The spinless Salpeter equation for a particle of mass 1 in a harmonic trap with a soft Coulomb centre

In the continuum in three dimensions (ħ = c = 1), H = √(p² + 1) + V(r), with V = r²/2 − 4/√(1 + r²). Bound the lowest level E for ℓ = 0, 1 and 2. Gaps are relative to the kinetic energy, without the rest mass.

Bounds are rounded outwards (lower ones down, upper ones up). Gaps and other percentages come from the printed numbers.

Two local substitutes for the root give lower bounds. One is Herbst's inequality, which in the sector ℓ is |p| ≥ C/r with C = 2Γ(ℓ/2 + 1)²/Γ(ℓ/2 + ½)². It's applied after √(p² + 1) ≥ s|p| + √(1 − s²) for any s in [0, 1]. The other uses that the square root is operator monotone: for any φ(r), 1 + p² ≥ M = 1 + φ′ + (2ℓ + 2)φ/r − φ², so H ≥ V + √M if M ≥ 0. From above, the root lies below each tangent (1 + p² + μ²)/(2μ), which gives a Schrödinger operator, and Ritz's method can take it exactly in momentum space. All bounds are proved in interval arithmetic. Brackets show the gap to the best bound on the other side.

For ℓ = 0, where the kinetic energy is about 1.09 (uncertified):
- With C = 2/π and s = 0.79, V + 0.79C/r ≥ −2.448, with its minimum at r ≈ 0.51, and the mass adds about 0.613, so E ≥ −1.84 (87%).
- φ = 3r/(1 + r²) gives M = 1 + 9/(1 + r²) − 15r²/(1 + r²)² and E ≥ −1.11 (20%), tightest at r ≈ 0.73.
- φ = 3.8r/(1 + r²) − 0.3r/(0.25 + r²) gives M = 1 − 0.9/(0.25 + r²) + 11.4/(1 + r²) + 0.51r²/(0.25 + r²)² + 2.28r²/((1 + r²)(0.25 + r²)) − 22.04r²/(1 + r²)² and E ≥ −1.05 (15%), tightest at r ≈ 0.86.
- The best φ solves a Klein–Gordon problem: a validated node count shows 1 + p² ≥ max(−0.972 − V, 0)², so E ≥ −0.972 (7.6%).
- The nonrelativistic tangent μ = 1 adds 1 to the level of p²/2 + V, at most −1.3561, so E ≤ −0.356 (57%).
- The tangent μ = 2.1 adds about 1.2881 to the level of p²/4.2 + V, at most −2.0683, so E ≤ −0.780 (18%).
- The radial function e^(−2.1r) has ⟨V⟩ ≈ −2.9218 and ⟨p²⟩ = 4.41, so Jensen's inequality would put its kinetic term below 2.3260. Its momentum density, ∝ p²/(p² + 4.41)⁴, gives about 2.1020, so E ≤ −0.819 (14%).
- Polynomials of 4, 6 and 8 terms times e^(−4r) give E ≤ −0.88948, −0.88956 and −0.88957 (2.2 s).
So −0.972 ≤ E ≤ −0.88957, a gap of 7.6%. The last Ritz step gained under 0.1% of that.

For ℓ = 1, where the kinetic energy is about 1.62 (uncertified):
- With C = π/2 and s = 0.9, V + 0.9C/r ≥ −1.038, with its minimum at r ≈ 0.78, and the mass adds about 0.436, so E ≥ −0.61 (47%).
- φ = 6/(2 + r) gives M = 1 + 24/(r(2 + r)) − 42/(2 + r)² and E ≥ −0.30 (28%), tightest at r ≈ 0.86.
- φ = 11.6/(2 + r) − 1.76r/(0.04 + r²) gives M = 1 + 46.4/(r(2 + r)) − 8.8/(0.04 + r²) − 146.16/(2 + r)² + 40.832r/((2 + r)(0.04 + r²)) + 0.4224r²/(0.04 + r²)² and E ≥ −0.04 (12%), tightest at r ≈ 0.97.
- The best φ gives E ≥ 0.103 (3.3%).
- The nonrelativistic tangent μ = 1 adds 1 to the level of p²/2 + V, at most 0.1003, so E ≤ 1.101 (62%).
- The tangent μ = 2.7 adds about 1.5352 to the level of p²/5.4 + V, at most −1.2699, so E ≤ 0.266 (10%).
- The radial function r e^(−2.7r) has ⟨V⟩ ≈ −2.4631 and ⟨p²⟩ = 7.29, so Jensen's inequality would put its kinetic term below 2.8793. Its momentum density, ∝ p⁴/(p² + 7.29)⁶, gives about 2.6739, so E ≤ 0.211 (6.7%).
- Polynomials of 4, 6 and 8 terms times r e^(−4r) give E ≤ 0.15613, 0.15596 and 0.15595 (2.4 s).
So 0.103 ≤ E ≤ 0.15595, a gap of 3.3%. The last Ritz step gained under 0.1% of that.

For ℓ = 2, where the kinetic energy is about 2.08 (uncertified):
- With C = 8/π and s = 0.94, V + 0.94C/r ≥ 0.065, with its minimum at r ≈ 1.0, and the mass adds about 0.341, so E ≥ 0.40 (31%).
- φ = 5r/(1 + r²) gives M = 1 + 35/(1 + r²) − 35r²/(1 + r²)² and E ≥ 0.77 (13%), tightest at r ≈ 1.1.
- φ = 2.3r/(1 + r²) + 6.5r/(4 + r²) gives M = 1 + 16.1/(1 + r²) + 45.5/(4 + r²) − 9.89r²/(1 + r²)² − 29.9r²/((1 + r²)(4 + r²)) − 55.25r²/(4 + r²)² and E ≥ 0.90 (7.0%), tightest at r ≈ 1.1.
- The best φ gives E ≥ 1.011 (1.7%).
- The nonrelativistic tangent μ = 1 adds 1 to the level of p²/2 + V, at most 1.4142, so E ≤ 2.415 (68%).
- The tangent μ = 3.1 adds about 1.7113 to the level of p²/6.2 + V, at most −0.5626, so E ≤ 1.149 (6.6%).
- The radial function r² e^(−3.1r) has ⟨V⟩ ≈ −1.9848 and ⟨p²⟩ = 9.61, so Jensen's inequality would put its kinetic term below 3.2573. Its momentum density, ∝ p⁶/(p² + 9.61)⁸, gives about 3.0766, so E ≤ 1.092 (3.9%).
- Polynomials of 4, 6 and 8 terms times r² e^(−5r) give E ≤ 1.04546, 1.04539 and 1.04538 (2.5 s).
So 1.011 ≤ E ≤ 1.04538, a gap of 1.7%. The last Ritz step gained under 0.1% of that.

The step from ℓ = 0 to ℓ = 1 is therefore between 0.99 and 1.13.